Barta's bound for the Heisenberg model on a ring of 20

For 20 spins 1/2, H = Σ Sᵢ·Sⱼ over 20 bonds: the path 1–2–…–20, 1–20. Bound the lowest energy E with total Sᶻ = 0, and the step from E to the lowest energy with Sᶻ = 1.

Bounds are rounded outwards (lower ones down, upper ones up) unless marked “about”. Errors and the step's range come from the printed bounds.

Rotating the sublattice {1,3,5,7,9,11,13,15,17,19} by π about z (Marshall) makes every exchange element −1/2, so E ≥ min Hψ/ψ for any ψ > 0 on the 184,756 configurations with 10 spins down. By Lieb–Mattis the ground state has spin (10 − 10)/2 = 0, so E is its energy. If a counts antiparallel bonds, ψ = 1 has Hψ/ψ = 5 − a. As a is at most 20 and averages 20×2×10×10/(20×19) = 200/19, −15 ≤ E ≤ −5.526.

Take ψ = tᵃ with t = 1.41. Exchanging an antiparallel bond's spins adds −½t^(the change in a) to the diagonal energy. The worst configuration at each a:
a | configurations | down spins of the worst | Hψ/ψ
20 | 2 | {1,3,5,7,9,11,13,15,17,19} | −5 − ½(20t⁻²) ≥ −10.030
18 | 180 | {1,2,4,6,8,10,12,14,16,18} | −4 − ½(t² + 2 + 15t⁻²) ≥ −9.767
16 | 3240 | {1,2,5,6,8,10,12,14,16,18} | −3 − ½(3t² + 2 + 11t⁻²) ≥ −9.749
14 | 20,160 | {1,2,5,6,9,10,12,14,16,18} | −2 − ½(5t² + 2 + 7t⁻²) ≥ −9.731
12 | 52,920 | {1,2,5,6,9,10,13,14,16,18} | −1 − ½(7t² + 2 + 3t⁻²) ≥ −9.713
10 | 63,504 | {1,2,5,6,9,10,13,14,17,18} | −½(10t²) ≥ −9.941
8 | 35,280 | {1,2,3,4,7,8,11,12,15,16} | 1 − ½(8t²) ≥ −6.953
6 | 8640 | {1…6,9,10,13,14} | 2 − ½(6t²) ≥ −3.965
4 | 810 | {1…8,11,12} | 3 − ½(4t²) ≥ −0.977
2 | 20 | {1…10} | 4 − ½(2t²) ≥ 2.011
So E ≥ −10.030. Raising t worsens the row a = 10, and lowering it a = 20. Numerically, those values of a hold 0.36% and 3.6% of the true state's weight.

For comparison, H is the sum of the stars of 2 bonds around {1,3,5,7,9,11,13,15,17,19}, with the minima −(2 + 2)/4, so E ≥ −10×1 = −10.

The eigenvector certifies −8.90439 ≤ E ≤ −8.90438. Barta's and Rayleigh's bounds, each optimized, with parameters counted after symmetry and errors relative to that upper end:
  tᵃ (1 parameter, 0.6 s): −10.001 (12%) and −8.474 (4.8%)
  + pairs at distance 2 (2 parameters, 0.6 s): −10.001 (12%) and −8.689 (2.4%)
  + all pairs (9 parameters, 0.9 s): −9.064 (1.8%) and −8.9002 (0.047%)
Rayleigh's best t is about 1.773, and at its unrounded value Barta's bound is about −15.7.

With 9 spins down, such functions give [−8.818, −8.6833]. So by them alone the singlet–triplet gap lies between −8.818 + 8.9002 = 0.0822 and −8.6833 + 9.064 = 0.3807. That sector's eigenvector certifies [−8.68645, −8.68644], and the two eigenvectors narrow the difference to [0.21793, 0.21795].